Diamagnetism and the Landau bound combined

(a) A particle in the plane has H = Π² + V, where Π = p − A and ħ = 2m = 1. The field curl A is B = 4r², and V = r⁶/2. Enclose its lowest energy E₀ over all angular momenta.
(b) As in (a), with B = 8r².

Bounds are rounded outwards (lower ones down, upper ones up). Gaps and percentages come from the rounded numbers as printed.

(a) As [Π₁, Π₂] = iB, Π² − B is a square. By the diamagnetic inequality also Π² ≥ div W − W² for any radial field W, with div W = W′ + W/r. Mixing them in shares θ and 1 − θ gives H ≥ U = V + θB + (1 − θ)(div W − W²).

θ = 1 has U = r⁶/2 + 4r², and so E₀ ≥ 0.

θ = 0 with W = 3r³/8 + 17r/16 has
  U = r⁶/2 + (−9r⁶/64 − 51r⁴/64 + 95r²/256 + 17/8) = 23r⁶/64 − 51r⁴/64 + 95r²/256 + 17/8
  U − 2 = 23r⁶/64 − 51r⁴/64 + 95r²/256 + 1/8 = (r² − 5/4)²(23r²/64 + 2/25) + 69r⁴/3200 + 49r²/5120 ≥ 0
so E₀ ≥ 2.

θ = 1/3 with W = r³/3 + 5r/3 has
  U = r⁶/2 + (1/3)·4r² + (2/3)(−r⁶/9 − 10r⁴/9 − 13r²/9 + 10/3) = 23r⁶/54 − 20r⁴/27 + 10r²/27 + 20/9
  U − 20/9 = 23r⁶/54 − 20r⁴/27 + 10r²/27 = (10/27)r²(r² − 1)² + r⁶/18 ≥ 0
so E₀ ≥ 20/9 > 2.22.

Upper bound. Take A azimuthal, of size r³. Radial states see the potential 3r⁶/2. Take ψ = (1 + r²)φ with φ = e^(−5r²/3), so that ψ′/φ = −10r³/3 − 4r/3. Averaging over the normalized φ², ⟨rⁿ⁺²⟩/⟨rⁿ⟩ = 3(n + 2)/20, so ⟨r²⟩ = 3/10, ⟨r⁴⟩ = 9/50, ⟨r⁶⟩ = 81/500, ⟨r⁸⟩ = 243/1250 and ⟨r¹⁰⟩ = 729/2500. Then
  norm = ⟨r⁴ + 2r² + 1⟩ = 9/50 + 3/5 + 1 = 89/50
  kinetic = ⟨100r⁶/9 + 80r⁴/9 + 16r²/9⟩ = 9/5 + 8/5 + 8/15 = 59/15
  potential = ⟨3r¹⁰/2 + 3r⁸ + 3r⁶/2⟩ = 2187/5000 + 729/1250 + 243/1000 = 3159/2500
and E₀ ≤ (59/15 + 3159/2500)/(89/50) = 38977/13350 < 2.92.

So 2.22 ≤ E₀ ≤ 2.92, a gap of 26% of ⟨Π²⟩ (2.65). Numerically (uncertified) E₀ ≈ 2.888. On the same scale the lower bounds 0.00, 2.00 and 2.22 miss it by 109%, 34% and 25%, and the upper by 1.2%.

(b) θ = 1 has U = r⁶/2 + 8r², and so E₀ ≥ 0.

θ = 0 with W = r³/2 + r has
  U = r⁶/2 + (−r⁶/4 − r⁴ + r² + 2) = r⁶/4 − r⁴ + r² + 2
  U − 2 = r⁶/4 − r⁴ + r² = (1/4)r²(r² − 2)² ≥ 0
so E₀ ≥ 2.

θ = 1/2 with W = r³/3 + 17r/6 has
  U = r⁶/2 + (1/2)·8r² + (1/2)(−r⁶/9 − 17r⁴/9 − 241r²/36 + 17/3) = 4r⁶/9 − 17r⁴/18 + 47r²/72 + 17/6
  U − 17/6 = 4r⁶/9 − 17r⁴/18 + 47r²/72 = (4/9)r²(r² − 17/16)² + 29r²/192 ≥ 0
so E₀ ≥ 17/6 > 2.833.

Upper bound. Take A azimuthal, of size 2r³. Radial states see the potential 9r⁶/2. Take ψ = (1 + 3r²/2)φ with φ = e^(−9r²/4), so that ψ′/φ = −27r³/4 − 3r/2. Averaging over the normalized φ², ⟨rⁿ⁺²⟩/⟨rⁿ⟩ = (n + 2)/9, so ⟨r²⟩ = 2/9, ⟨r⁴⟩ = 8/81, ⟨r⁶⟩ = 16/243, ⟨r⁸⟩ = 128/2187 and ⟨r¹⁰⟩ = 1280/19683. Then
  norm = ⟨9r⁴/4 + 3r² + 1⟩ = 2/9 + 2/3 + 1 = 17/9
  kinetic = ⟨729r⁶/16 + 81r⁴/4 + 9r²/4⟩ = 3 + 2 + 1/2 = 11/2
  potential = ⟨81r¹⁰/8 + 27r⁸/2 + 9r⁶/2⟩ = 160/243 + 64/81 + 8/27 = 424/243
and E₀ ≤ (11/2 + 424/243)/(17/9) = 3521/918 < 3.836.

So 2.833 ≤ E₀ ≤ 3.836, a gap of 27% of ⟨Π²⟩ (3.69). Numerically (uncertified) E₀ ≈ 3.8005. On the same scale the lower bounds 0.000, 2.000 and 2.833 miss it by 103%, 49% and 26%, and the upper by 0.96%.